Kerr modes with hopping on a graph of five sites and five bonds

The a are boson annihilation operators, with no limit on the numbers n = a†a. Enclose the lowest eigenvalue E₀ of
  (a) H = −4a₁†a₁ − 4a₂†a₂ − 4a₃†a₃ + 6a₄†a₄ + 6a₅†a₅ + 3a₁†²a₁² + 3a₂†²a₂² + 3a₃†²a₃² + 2a₄†²a₄² + 2a₅†²a₅² − (3a₂†a₁ + 2a₁² + 3a₃†a₂ + a₄†a₂ + a₅†a₂ + 8a₂² + 2a₃² + 6a₅†a₄ + h.c.)
  (b) H = 6a₂†a₂ + 3a₁†²a₁² + 2a₂†²a₂² + 3a₃†²a₃² + a₄†²a₄² + a₅†²a₅² − (4a₂†a₁ + 4a₁² + 4a₃†a₂ + a₄†a₂ + a₅†a₂ + 6a₂² + 4a₃² + 6a₅†a₄ + 4a₄² + 4a₅² + h.c.)
  (c) H = −2a₁†a₁ + a₂†a₂ − 2a₃†a₃ + a₄†a₄ + a₅†a₅ + a₁†²a₁² + a₂†²a₂² + a₃†²a₃² + 2a₄†²a₄² + 2a₅†²a₅² − (a₂†a₁ + 2a₁² + a₃†a₂ + 4a₄†a₂ + 4a₅†a₂ + 6a₂² + 2a₃² + 2a₅†a₄ + 12a₄² + 12a₅² + h.c.)

Bounds are rounded outwards (lower ones down, upper ones up). Percentages come from the rounded numbers as printed.

(a) With |A|² = A†A, put each term that changes the n's into a square:
  (1/4)|4a₁ − 3a₂|² = 4a₁†a₁ + (9/4)a₂†a₂ − (3a₂†a₁ + h.c.)
  (1/4)|3a₂ − 4a₃|² = (9/4)a₂†a₂ + 4a₃†a₃ − (3a₃†a₂ + h.c.)
  (1/2)|a₂ − 2a₄|² = (1/2)a₂†a₂ + 2a₄†a₄ − (a₄†a₂ + h.c.)
  (1/2)|a₂ − 2a₅|² = (1/2)a₂†a₂ + 2a₅†a₅ − (a₅†a₂ + h.c.)
  6|a₄ − a₅|² = 6a₄†a₄ + 6a₅†a₅ − (6a₅†a₄ + h.c.)
  |−2 + a₁²|² = 4 + a₁†²a₁² − (2a₁² + h.c.)
  2|−4 + a₂²|² = 32 + 2a₂†²a₂² − (8a₂² + h.c.)
  |−2 + a₃²|² = 4 + a₃†²a₃² − (2a₃² + h.c.)
Since a†²a² = n(n − 1), what is left is −40 and a function of each whole number n:
  2n₁(n₁ − 1) − 8n₁ ≥ −12, at n₁ = 2
  n₂(n₂ − 1) − (19/2)n₂ ≥ −55/2, at n₂ = 5
  2n₃(n₃ − 1) − 8n₃ ≥ −12, at n₃ = 2
  2n₄(n₄ − 1) − 2n₄ ≥ −2, at n₄ = 1
  2n₅(n₅ − 1) − 2n₅ ≥ −2, at n₅ = 1
The squares are nonnegative, so adding all this gives E₀ ≥ −191/2 = −95.5.

For an upper bound, take coherent states with α = (1.5, 2, 1.5, 1, 1), which replace each a and a† by its α. Then ⟨H⟩ = −4·2.25 − 4·4 − 4·2.25 + 6 + 6 + 3·5.0625 + 3·16 + 3·5.0625 + 2 + 2 − 6·3 − 4·2.25 − 6·3 − 2·2 − 2·2 − 16·4 − 4·2.25 − 12 = −77.625.

Hence −95.5 ≤ E₀ ≤ −77.625, a gap of 23% of the trial energy's depth below the vacuum (at 0).

(b) Take
  4|a₁ − a₂|² = 4a₁†a₁ + 4a₂†a₂ − (4a₂†a₁ + h.c.)
  (1/3)|3a₂ − 4a₃|² = 3a₂†a₂ + (16/3)a₃†a₃ − (4a₃†a₂ + h.c.)
  (1/6)|3a₂ − 2a₄|² = (3/2)a₂†a₂ + (2/3)a₄†a₄ − (a₄†a₂ + h.c.)
  (1/6)|3a₂ − 2a₅|² = (3/2)a₂†a₂ + (2/3)a₅†a₅ − (a₅†a₂ + h.c.)
  6|a₄ − a₅|² = 6a₄†a₄ + 6a₅†a₅ − (6a₅†a₄ + h.c.)
  2|−2 + a₁²|² = 8 + 2a₁†²a₁² − (4a₁² + h.c.)
  (3/2)|−4 + a₂²|² = 24 + (3/2)a₂†²a₂² − (6a₂² + h.c.)
  2|−2 + a₃²|² = 8 + 2a₃†²a₃² − (4a₃² + h.c.)
  (4/7)|−7 + a₄²|² = 28 + (4/7)a₄†²a₄² − (4a₄² + h.c.)
  (4/7)|−7 + a₅²|² = 28 + (4/7)a₅†²a₅² − (4a₅² + h.c.)
What is left is −96 and
  n₁(n₁ − 1) − 4n₁ ≥ −6, at n₁ = 2
  (1/2)n₂(n₂ − 1) − 4n₂ ≥ −10, at n₂ = 4
  n₃(n₃ − 1) − (16/3)n₃ ≥ −10, at n₃ = 3
  (3/7)n₄(n₄ − 1) − (20/3)n₄ ≥ −88/3, at n₄ = 8
  (3/7)n₅(n₅ − 1) − (20/3)n₅ ≥ −88/3, at n₅ = 8
So E₀ ≥ −542/3 ≥ −180.6667.

For an upper bound, take coherent states with α = (1.4, 2, 1.4, 2.8, 2.8). Then ⟨H⟩ = 6·4 + 3·3.8416 + 2·16 + 3·3.8416 + 61.4656 + 61.4656 − 8·2.8 − 8·1.96 − 8·2.8 − 2·5.6 − 2·5.6 − 12·4 − 8·1.96 − 12·7.84 − 8·7.84 − 8·7.84 = −164.0992.

Hence −180.6667 ≤ E₀ ≤ −164.0992, a gap of 10% of the trial energy's depth below the vacuum (at 0).

(c) Take
  (1/2)|2a₁ − a₂|² = 2a₁†a₁ + (1/2)a₂†a₂ − (a₂†a₁ + h.c.)
  (1/2)|a₂ − 2a₃|² = (1/2)a₂†a₂ + 2a₃†a₃ − (a₃†a₂ + h.c.)
  4|a₂ − a₄|² = 4a₂†a₂ + 4a₄†a₄ − (4a₄†a₂ + h.c.)
  4|a₂ − a₅|² = 4a₂†a₂ + 4a₅†a₅ − (4a₅†a₂ + h.c.)
  2|a₄ − a₅|² = 2a₄†a₄ + 2a₅†a₅ − (2a₅†a₄ + h.c.)
  (1/2)|−4 + a₁²|² = 8 + (1/2)a₁†²a₁² − (2a₁² + h.c.)
  (3/5)|−10 + a₂²|² = 60 + (3/5)a₂†²a₂² − (6a₂² + h.c.)
  (1/2)|−4 + a₃²|² = 8 + (1/2)a₃†²a₃² − (2a₃² + h.c.)
  (12/7)|−7 + a₄²|² = 84 + (12/7)a₄†²a₄² − (12a₄² + h.c.)
  (12/7)|−7 + a₅²|² = 84 + (12/7)a₅†²a₅² − (12a₅² + h.c.)
What is left is −244 and
  (1/2)n₁(n₁ − 1) − 4n₁ ≥ −10, at n₁ = 4
  (2/5)n₂(n₂ − 1) − 8n₂ ≥ −44, at n₂ = 10
  (1/2)n₃(n₃ − 1) − 4n₃ ≥ −10, at n₃ = 4
  (2/7)n₄(n₄ − 1) − 5n₄ ≥ −171/7, at n₄ = 9
  (2/7)n₅(n₅ − 1) − 5n₅ ≥ −171/7, at n₅ = 9
So E₀ ≥ −2498/7 ≥ −356.8572.

For an upper bound, take coherent states with α = (2, 3.2, 2, 2.8, 2.8). Then ⟨H⟩ = −2·4 + 10.24 − 2·4 + 7.84 + 7.84 + 16 + 104.8576 + 16 + 2·61.4656 + 2·61.4656 − 2·6.4 − 4·4 − 2·6.4 − 8·8.96 − 8·8.96 − 12·10.24 − 4·4 − 4·7.84 − 24·7.84 − 24·7.84 = −338.88.

Hence −356.8572 ≤ E₀ ≤ −338.88, a gap of 5.3% of the trial energy's depth below the vacuum (at 0).